Driven Jaynes–Cummings model with a Kerr term: lowest level of a sector

A doublet (σz = ±1, σ₊ = σ₋† = |↑⟩⟨↓|) couples to an untruncated oscillator a. In units of a's quantum,
H = a†a + 1.5σz + 0.2a†²a² + (aσ₊ + a†σ₋) + (σ₊ + σ₋).
Enclose the lowest energy E among the states that H connects to |0,↓⟩ (no quanta).

Bounds are rounded outwards (lower ones down, upper ones up). Gaps, misses and percentage errors come from the printed numbers.

aσ₊ annihilates |0,↓⟩, and σ₊ and a†σ₋ alternately generate |0,↓⟩, |0,↑⟩, |1,↓⟩, |1,↑⟩, |2,↓⟩, …. In this chain d(n) = ⟨n|H|n⟩ and β(n) = ⟨n−1|H|n⟩², counting sites from 0.
|j,↓⟩: d(2j) = 0.2j² + 0.8j − 1.5, β(2j) = j.
|j,↑⟩: d(2j+1) = 0.2j² + 0.8j + 1.5, β(2j+1) = 1.
Thus d = −1.5, 1.5, −0.5, 2.5, 0.9, 3.9, 2.7, 5.7, … and β = 0, 1, 1, 1, 2, 1, 3, 1, ….

For any weight q > 0, a link can lower the energy by at most qψ(n)² + (β/q)ψ(n−1)², by a completed square. So H ≥ diag R, with R(n) = d(n) − q(n) − β(n+1)/q(n+1) and q(0) = 0. The weights q(2j) = j and q(2j+1) = 2 give
R(2j) = 0.2j² + 0.8j − 1.5 − j − 0.5 = 0.2j² − 0.2j − 2,
R(2j+1) = 0.2j² + 0.8j + 1.5 − 2 − 1 = 0.2j² + 0.8j − 1.5.
So R = −2, −1.5, −2, −0.5, −1.6, … and E ≥ R(0) = −2.

Now keep sites 0 to 5 exact. For the tail, q(2j) = j and q(2j+1) = 3.2 give
R(2j) = 0.2j² + 0.8j − 1.5 − j − 0.3125 = 0.2j² − 0.2j − 1.8125,
R(2j+1) = 0.2j² + 0.8j + 1.5 − 3.2 − 1 = 0.2j² + 0.8j − 2.7.
Beyond site 5, R(n) ≥ R(6) = −0.6125 ≥ x = −1.9, so there the pivots of H − x, eliminated inwards by p(n) = d(n) − x − β(n+1)/p(n+1), are at least q(n). From q(6) = 3, rounding down:
p(5): 5.8 − 3/3 → 4.8
p(4): 2.8 − 1/4.8 → 2.591
p(3): 4.4 − 2/2.591 → 3.628
p(2): 1.4 − 1/3.628 → 1.124
p(1): 3.4 − 1/1.124 → 2.51
p(0): 0.4 − 1/2.51 → 0.001
All are positive, so E ≥ −1.9. The state ψ = (20, −8, 7, −2, 1) has Σψ² = 518 and Σdψ² = −600 + 96 − 24.5 + 10 + 0.9 = −517.6, and the links subtract 2(160√1 + 56√1 + 14√1 + 2√2) ≥ 465.65, so ⟨H⟩ ≤ (−517.6 − 465.65)/518 ≤ −1.898.

The coupling lowers the level by S = d(0) − E ≈ 0.399. Each row is a separate certificate, whose pivots keep more digits than the worked ones.
last site kept | lower (pivots) | upper (chain cut there) | gap/S | time
1 | −1.92 | −1.80 | 0.30 | 2 ms
2 | −1.903 | −1.877 | 0.065 | 3 ms
3 | −1.9006 | −1.8941 | 0.016 | 4 ms
5 | −1.898695 | −1.898616 | 2.0e-4 | 3 ms
6 | −1.8986678 | −1.8986638 | 1.0e-5 | 3 ms
8 | −1.8986655481 | −1.8986655407 | 1.9e-8 | 3 ms

The bound −2 misses by 25% of S, of which 72% is ⟨R⟩ − R(0) and 28% the dropped squares. Uncertified, ⟨a†a⟩ ≈ 0.109 and ⟨σz⟩ ≈ −0.740.

Second-order perturbation theory about site 0 gives −1.5 − 1/3 ≈ −1.8333, which is too high by 16% of S. Fourth order adds (1/3²)(1/3 − 1/1) ≈ −0.0741, and the sum, −1.9074, is too low by 2.2% of S.

With the couplings scaled by λ, new round weights, and the miss and S taken from each row's upper bound:
λ | bound from the least R | E | its miss/S
0.25 | −1.52500 | [−1.52113, −1.52112] | 18%
0.5 | −1.6000 | [−1.5880, −1.5879] | 14%
1.5 | −2.750 | [−2.483, −2.482] | 27%
2 | −3.750 | [−3.272, −3.271] | 27%
3 | −6.30 | [−5.20, −5.19] | 30%